Is the CCSD density matrix that of any state? Nitrosoallene (C₃H₃NO) with C3–N at 2.4 Å, (8e, 8o)

The model geometry is Cs, with these bond lengths in Å: C1–C2 1.29; C2–C3 1.32; C3–N 1.39; N–O 1.22; C1–H1, C1–H2 1.08; C3–H3 1.09. Angles: C1–C2–C3 180°, N–C3–C2 119°, O–N–C3 116°, H3–C3–C2 121°, H1–C1–C2 122°. Dihedrals: N–C3–C1–H1 −90°, O–N–C3–C2 180°, H3–C3–C1–H1 90°. From there C3–N is set to 2.4 Å, the pieces moving rigidly. H is the Coulomb Hamiltonian of 8 electrons in the 8 natural orbitals of a ¹A′ CASSCF/6-31G solution, with 14 inner orbitals (13 a′, 1 a″) kept full. This finite model is defined by its integrals in double precision, and its lower bounds say nothing about the continuum.

Orbitals (Cs labels; main atomic weights):
1 (a′): π(C–C); C2 2p 46%, C1 2p 38%
2 (a″): π(C2–C3); C3 2p 52%, C2 2p 45%
3 (a″): π(N–O); O 2p 58%, N 2p 41%
4 (a′): σ(C3–N); N 2p 44%, C3 2p 28%
5 (a′): σ*(C3–N); N 2p 41%, C3 2p 29%, C1 2p 13%
6 (a″): π*(N–O); N 2p 57%, O 2p 41%
7 (a″): π*(C2–C3); C2 2p 48%, C3 2p 47%
8 (a′): π*(C1–C2); C2 2p 50%, C1 2p 36%

The determinant Φ with occupations |22220000⟩ lies at −244.2424 hartree. E is H's lowest singlet eigenvalue, in millihartree (mEh) from there, and −E will be called the correlation energy. Which positivity conditions do the CCSD moments break, and does that take the CCSD energy below E?

Energy bounds are rounded outwards (lower ones down, upper ones up), and the Hartree–Fock, MP2, CCSD and CCSD(T) energies towards E. The bounds' gaps, and the percentages that follow, come from the printed numbers.

⟨H⟩ is linear in the one- and two-electron density matrices (the moments), so its minimum under conditions that every state obeys is a lower bound, here certified in interval arithmetic. The minimizing moments are called the optimum. With annihilators a, occupations n = a†a and their total N, ⟨B†B⟩ ≥ 0 for any linear combination B of monomials aa (D), a†a† (Q) or a†a (G). For aaa (T1) or a†aa (T2), the three-electron terms cancel in ⟨B†B + BB†⟩ ≥ 0. The moments are spin-invariant, and obey the sum rules ⟨X(N − 8)⟩ = ⟨XS_z⟩ = 0 for X = 1 or a†a.

Full CI (900 ¹A′ functions) gives a state Ψ with the leading weights |22220000⟩ 0.659, |22202000⟩ 0.166, |22020200⟩ 0.047, |12211001⟩ 0.025, |20220020⟩ 0.024, |02220002⟩ 0.012. Ψ proves E ≤ −221.771 and is numerically exact, so a lower bound's gap to that is its own slack. MP2, CCSD (iterated from the CISD amplitudes) and CCSD(T) are floating-point values for the same H, on the restricted Hartree–Fock solution that Φ relaxes to. Its HOMO–LUMO gap is 0.34 hartree. In mEh from Φ, it lies at −1.336, MP2 at −124.413, CCSD at −220.489 and CCSD(T) at −223.221.

The CCSD moments are symmetrized matrix elements between its left (Λ) and right states. They obey the sum rules and give its energy, but since the two states differ, squares need not be positive. Like the optima, they are uncertified. In this selection, n with no arrow counts both spins, and S is an orbital's spin.
rounded mean of | Ψ | CCSD | DQG+T1+T2 | DQG
n₁ | 1.911 | 1.907 | 1.909 | 1.901
n₂ | 1.904 | 1.900 | 1.901 | 1.880
n₃ | 1.860 | 1.858 | 1.859 | 1.853
n₄ | 1.568 | 1.558 | 1.567 | 1.569
n₅ | 0.437 | 0.445 | 0.438 | 0.441
n₆ | 0.140 | 0.142 | 0.142 | 0.155
n₇ | 0.096 | 0.101 | 0.099 | 0.111
n₈ | 0.084 | 0.090 | 0.085 | 0.089
a†₅↑a†₅↓a₄↓a₄↑ | −0.378 | −0.379 | −0.377 | −0.386
a†₆↑a†₆↓a₃↓a₃↑ | −0.248 | −0.249 | −0.248 | −0.251
a†₇↑a†₇↓a₂↓a₂↑ | −0.182 | −0.188 | −0.183 | −0.188
S₅·S₈ | −0.018 | −0.022 | −0.018 | −0.012
S₁·S₄ | −0.018 | −0.021 | −0.017 | −0.007

An eigenvalue is the least value of a condition's mean square over B with coefficients of norm 1. For the CCSD moments:
condition | eigenvalue | its operator B
D | −0.0029 | 0.55 a₈↓a₈↑ − 0.54 a₈↓a₅↑ + 0.54 a₈↑a₅↓ − 0.25 a₅↓a₅↑ − 0.11 a₄↓a₄↑ + …
Q | −0.0030 | 0.53 a†₁↑a†₄↓ − 0.53 a†₁↓a†₄↑ − 0.44 a†₁↑a†₁↓ + 0.42 a†₄↑a†₄↓ + 0.19 a†₅↑a†₅↓ + …
G | −0.0035 | 0.50 a†₄↑a₅↑ + 0.50 a†₄↓a₅↓ − 0.34 a†₃↑a₆↑ − 0.34 a†₃↓a₆↓ + 0.24 a†₅↑a₄↑ + …
T1 | −0.00075 | 0.47 a₈↑a₄↓a₁↑ + 0.38 a₅↑a₄↓a₄↑ − 0.31 a₈↑a₄↑a₁↓ − 0.29 a₅↓a₅↑a₁↑ − 0.26 a₈↓a₅↑a₁↑ + …
T2 | −0.017 | 0.49 a†₄↓a₅↓a₅↑ − 0.46 n₅↓a₄↑ − 0.44 n₅↑a₄↑ + 0.28 n₄↓a₄↑ − 0.20 n₈↑a₄↑ + …

CCSD violates D, for example on orbitals 4 [σ(C3–N)] and 5 [σ*(C3–N)]. Take B₁ = a₄↓a₄↑ and B₂ = a₅↓a₅↑.
rounded mean of | Ψ | CCSD
B₁†B₁ = n₄↑n₄↓ | 0.7600 | 0.7480
B₂†B₂ = n₅↑n₅↓ | 0.1933 | 0.1905
B₁†B₂ = a†₄↑a†₄↓a₅↓a₅↑ | −0.3781 | −0.3786
In the last column the cross term's size exceeds the Cauchy–Schwarz limit √(0.7480×0.1905) = 0.3775. For B = B₁ + 2B₂, ⟨B†B⟩ = 0.7480 + 4×0.1905 − 4×0.3786 = −0.0044, against 0.0208 in Ψ.

CCSD violates Q, for example on orbitals 4 [σ(C3–N)] and 5 [σ*(C3–N)]. Take B₁ = a†₅↑a†₅↓ and B₂ = a†₄↑a†₄↓.
rounded mean of | Ψ | CCSD
B₁†B₁ = (1−n₅↑)(1−n₅↓) = 1 − n₅↑ − n₅↓ + n₅↑n₅↓ | 0.7562 | 0.7459
B₂†B₂ = (1−n₄↑)(1−n₄↓) = 1 − n₄↑ − n₄↓ + n₄↑n₄↓ | 0.1920 | 0.1899
B₁†B₂ = a₅↓a₅↑a†₄↑a†₄↓ = a†₄↑a†₄↓a₅↓a₅↑ | −0.3781 | −0.3786
In the last column the cross term's size exceeds the Cauchy–Schwarz limit √(0.7459×0.1899) = 0.3764. For B = B₁ + 2B₂, ⟨B†B⟩ = 0.7459 + 4×0.1899 − 4×0.3786 = −0.0089, against 0.0118 in Ψ.

CCSD violates G, for example on orbitals 2 [π(C2–C3)], 4 [σ(C3–N)], 5 [σ*(C3–N)] and 7 [π*(C2–C3)]. Take B₁ = a†₅↑a₂↑, B₂ = a†₅↓a₂↓ and B₃ = a†₄↑a₇↑.
rounded mean of | Ψ | CCSD
B₁†B₁ = n₂↑(1−n₅↑) = n₂↑ − n₂↑n₅↑ | 0.7474 | 0.7339
B₂†B₂ = n₂↓(1−n₅↓) = n₂↓ − n₂↓n₅↓ | 0.7474 | 0.7339
B₃†B₃ = (1−n₄↑)n₇↑ = n₇↑ − n₄↑n₇↑ | 0.0132 | 0.0062
B₁†B₂ = a†₂↑a₅↑a†₅↓a₂↓ = −a†₂↑a†₅↓a₅↑a₂↓ | 0.0022 | 0.0041
B₁†B₃ = a†₂↑a₅↑a†₄↑a₇↑ = a†₂↑a†₄↑a₇↑a₅↑ | −0.0211 | −0.0296
B₂†B₃ = a†₂↓a₅↓a†₄↑a₇↑ = a†₂↓a†₄↑a₇↑a₅↓ | −0.0531 | −0.0669
For B = B₁ + 2B₂ + 19B₃, the last column gives ⟨B†B⟩ = 0.7339 + 4×0.7339 + 361×0.0062 + 4×0.0041 − 38×0.0296 − 76×0.0669 = −0.2851, against 3.6736 in Ψ.

The lower bounds L are:
conditions | L | gap over −E | seconds
DQ | −2160.992 | 874% | 0.1
DQG | −240.358 | 8.4% | 0.2
DQG+T1 | −228.290 | 2.9% | 0.5
DQG+T1+T2 | −223.055 | 0.58% | 3.8
Each comes with an identity ⟨H⟩ − L = a sum of squares, which holds for any moments that obey the sum rules. Split by condition, the certificates found give, in mEh:
certificate | moments | D | Q | G | T1 | T2 | rounding | ⟨H⟩ − L
DQ | Ψ | 921.964 | 1017.255 | – | – | – | 0.002 | 1939.221
DQ | CCSD | 922.069 | 1018.434 | – | – | – | 0.000 | 1940.503
DQG | Ψ | 3.578 | 0.919 | 14.088 | – | – | 0.002 | 18.587
DQG | CCSD | 3.841 | 0.630 | 15.397 | – | – | 0.001 | 19.869
DQG+T1 | Ψ | 0.696 | 0.379 | 2.962 | 2.481 | – | 0.001 | 6.519
DQG+T1 | CCSD | −0.105 | −0.101 | 4.074 | 3.933 | – | 0.000 | 7.801
DQG+T1+T2 | Ψ | 0.022 | 0.024 | 0.418 | 0.083 | 0.734 | 0.003 | 1.284
DQG+T1+T2 | CCSD | −0.046 | −0.104 | 1.049 | 0.176 | 1.491 | 0.000 | 2.566

CCSD is at least 1.282 mEh above E (about 0.58% of −E), although no state has its moments. Only DQG+T1+T2 shows that CCSD(T) is below E, and puts it at least 0.166 mEh below (about 0.075% of −E). MP2 is at least 97.358 mEh above E (about 44% of −E).